Casimir inequalities for a spin-½ Heisenberg strip with five sites and three triangles per cell

Each cell n ∈ ℤ has spins aₙ, bₙ, cₙ, dₙ and fₙ of length ½ (ħ = 1), and

H = Σₙ [aₙ·bₙ + aₙ·dₙ + dₙ·aₙ₊₁ + bₙ·cₙ + bₙ·fₙ + bₙ·dₙ + dₙ·bₙ₊₁ + cₙ·fₙ].

Bound the ground-state energy per cell, e, in exact rationals by adding angular momenta.

Bounds are rounded outwards (lower ones down, upper ones up), but a fraction's decimal after ≈ is rounded to the nearest. The gap and percentages come from the printed bounds.

Averaged over n, let x = ⟨aₙ·bₙ⟩, y = ⟨aₙ·dₙ + dₙ·aₙ₊₁⟩/2, z = ⟨bₙ·cₙ + bₙ·fₙ⟩/2, u = ⟨bₙ·dₙ + dₙ·bₙ₊₁⟩/2 and v = ⟨cₙ·fₙ⟩, so that e = x + 2y + 2z + 2u + v. A block here is two groups of spins, with one coupling inside each and one between them. The pairs in a group of total length A add up to [A(A + 1) − Σs(s + 1)]/2, and groups of lengths A ≥ B have a scalar product in [−B(A + 1), AB]. A block's lowest level, averaged over its images under the lattice's symmetries, is a linear inequality on the means, and a linear program combines these.

Single bonds give x ≥ −3/4, y ≥ −3/4, z ≥ −3/4, u ≥ −3/4 and v ≥ −3/4, so e ≥ −3/4 − 3/2 − 3/2 − 3/2 − 3/4 = −6.

Blocks of three spins:
- (a₁ + b₁ + d₁)² ≥ 3/4 (spin ½ or more) puts its three pairs' sum at or above (3/4 − 3×3/4)/2, so x + y + u ≥ −3/4 (the last optimum had −9/4).
- d₁·(a₁ + a₂) ≥ −½×(1 + 1), so y ≥ −1/2 (was −3/4).
- (b₁ + c₁ + f₁)² ≥ 3/4 (spin ½ or more) puts its three pairs' sum at or above (3/4 − 3×3/4)/2, so 2z + v ≥ −3/4 (was −9/4).
- d₁·(b₁ + b₂) ≥ −½×(1 + 1), so u ≥ −1/2 (was −3/4).
Then e = (x + y + u) + y + (2z + v) + u ≥ −3/4 − 1/2 − 3/4 − 1/2 = −5/2 = −2.5. An optimal point is x = 1/4, y = −1/2, z = 0, u = −1/2, v = −3/4.

Blocks of four spins:
- d₁·(a₁ + b₁ + a₂) ≥ −½×(3/2 + 1), so 2y + u ≥ −5/4 (was −3/2).
- d₁·(b₁ + a₂ + b₂) ≥ −½×(3/2 + 1), so y + 2u ≥ −5/4 (was −3/2).
Then e = (x + y + u) + (1/3)(2y + u) + (1/3)(y + 2u) + (2z + v) ≥ −3/4 − 5/12 − 5/12 − 3/4 = −7/3 ≈ −2.3333. An optimal point is x = 1/12, y = −5/12, z = 0, u = −5/12, v = −3/4.

Blocks of five spins:
- d₁·(a₁ + b₁ + a₂ + b₂) ≥ −½×(2 + 1), so y + u ≥ −3/4 (was −5/6).
Then e = (x + y + u) + (y + u) + (2z + v) ≥ −3/4 − 3/4 − 3/4 = −9/4 = −2.25. An optimal point is x = 0, y = −1/4, z = 0, u = −1/2, v = −3/4. Such blocks of six gain nothing in x, y, z, u and v alone.

Bring in the uncoupled p = ⟨aₙ·bₙ₊₁ + bₙ·aₙ₊₁⟩/2, q = ⟨aₙ·aₙ₊₁⟩ and r = ⟨bₙ·bₙ₊₁⟩, which must cancel in the end:
- With a₁ + b₁ + a₂ + b₂ of length 0, 1 or 2, 4 d₁·(a₁ + b₁ + a₂ + b₂) + a₁·b₁ + a₁·a₂ + a₁·b₂ + b₁·a₂ + b₁·b₂ + a₂·b₂ is at least 0 − 3/2 = −3/2, −4 − 1/2 = −9/2 or −6 + 3/2 = −9/2, so 2x + 8y + 8u + 2p + q + r ≥ −9/2.
- With a₁ + b₁ of length 0 or 1, −2 a₂·(a₁ + b₁) + a₁·b₁ is at least 0 − 3/4 = −3/4 or −1 + 1/4 = −3/4, so x − 2p − 2q ≥ −3/4.
- With a₂ + b₂ of length 0 or 1, −2 b₁·(a₂ + b₂) + a₂·b₂ is at least 0 − 3/4 = −3/4 or −1 + 1/4 = −3/4, so x − 2p − 2r ≥ −3/4.
Then e = (2/5)(x + y + u) + (1/5)(2x + 8y + 8u + 2p + q + r) + (1/10)(x − 2p − 2q) + (1/10)(x − 2p − 2r) + (2z + v) ≥ −3/10 − 9/10 − 3/40 − 3/40 − 3/4 = −21/10 = −2.1. An optimal point is x = −3/20, y = −9/20, z = −1/2, u = −3/20, v = 1/4, p = 1/20, q = 1/4, r = 1/4.

All two-group blocks of up to six among seven consecutive spins (ordered a₁, b₁, c₁, d₁, f₁, a₂, …), with 17 unknowns, stay at −21/10. The uncoupled p, q and r were picked with hindsight, by trying subsets of the means in this program's certificate.

From above, take products of blocks in which two groups at full length are coupled to their least total spin. The projection theorem gives the moments, and a bond between blocks has their product. Periods of 1 and 2 cells were searched.
- Single spins, repeated every cell: point a₁, b₁, c₁ up and d₁, f₁ down. Then x = 1/4, y = −1/4, z = (1/4 − 1/4)/2 = 0, u = −1/4 and v = −1/4, so e ≤ −1.
- Pairs, repeated every two cells: couple a₁ with b₁ to a singlet, so that ⟨a₁·b₁⟩ = −3/4; likewise c₁ with f₁; likewise d₁ with a₂; likewise b₂ with d₂; likewise c₂ with f₂. Then x = (−3/4 + 0)/2 = −3/8, y = (−3/4 + 3×0)/4 = −3/16, z = 0, u = (3×0 − 3/4)/4 = −3/16 and v = −3/4, so e ≤ −15/8 = −1.875.
- Up to five spins, repeated every two cells: couple a₁ with b₁ to a singlet, so that ⟨a₁·b₁⟩ = −3/4; likewise c₁ with f₁; likewise c₂ with f₂; couple d₁ + d₂ (spin 1) with a₂ + b₂ (spin 1) to a singlet, so that, for example, ⟨d₁·a₂⟩ = −1/2. Then x = (−3/4 + 1/4)/2 = −1/4, y = (−2×1/2 + 2×0)/4 = −1/4, z = 0, u = (2×0 − 2×1/2)/4 = −1/4 and v = −3/4, so e ≤ −2.

Numerically, locally translation-invariant density matrices on 11 spins certify e ≥ −2.00001 (1 s for the best cluster tried), and a matrix-product state of bond dimension 4 certifies e ≤ −1.99999 (0.1 s). The gap between the rational bounds −21/10 and −2 is 0.100, about 5.0% of |e| ≈ 2. The last block state's energy is within 0.00001 of e.

The matrix-product state has x = −0.250, y = −0.250, z = 0.000, u = −0.250, v = −0.750, p = 0.000, q = 0.000 and r = 0.000 (uncertified). Its excess over −21/10 is the sum of each inequality's slack times its multiplier:

inequality | slack | multiplier | product
x + y + u ≥ −3/4 | 0.000 | 2/5 | 0.000
2x + 8y + 8u + 2p + q + r ≥ −9/2 | 0.000 | 1/5 | 0.000
x − 2p − 2q ≥ −3/4 | 0.500 | 1/10 | 0.050
x − 2p − 2r ≥ −3/4 | 0.500 | 1/10 | 0.050
2z + v ≥ −3/4 | 0.000 | 1 | 0.000

These products, from the rounded means, add up to 0.100.

With coupling J on the v bonds, e = x + 2y + 2z + 2u + Jv. Keep to coupled pairs. Other blocks then matter too:
- b₁·(c₁ + f₁) ≥ −½×(1 + 1), so z ≥ −1/2.

J | optimal x, y, z, u, v | e ≥
0 to 1 | 0, −1/2, −1/2, −1/4, 1/4 | −5/2 + (1/4)J
1 to 4 | 0, −1/2, 0, −1/4, −3/4 | −3/2 − (3/4)J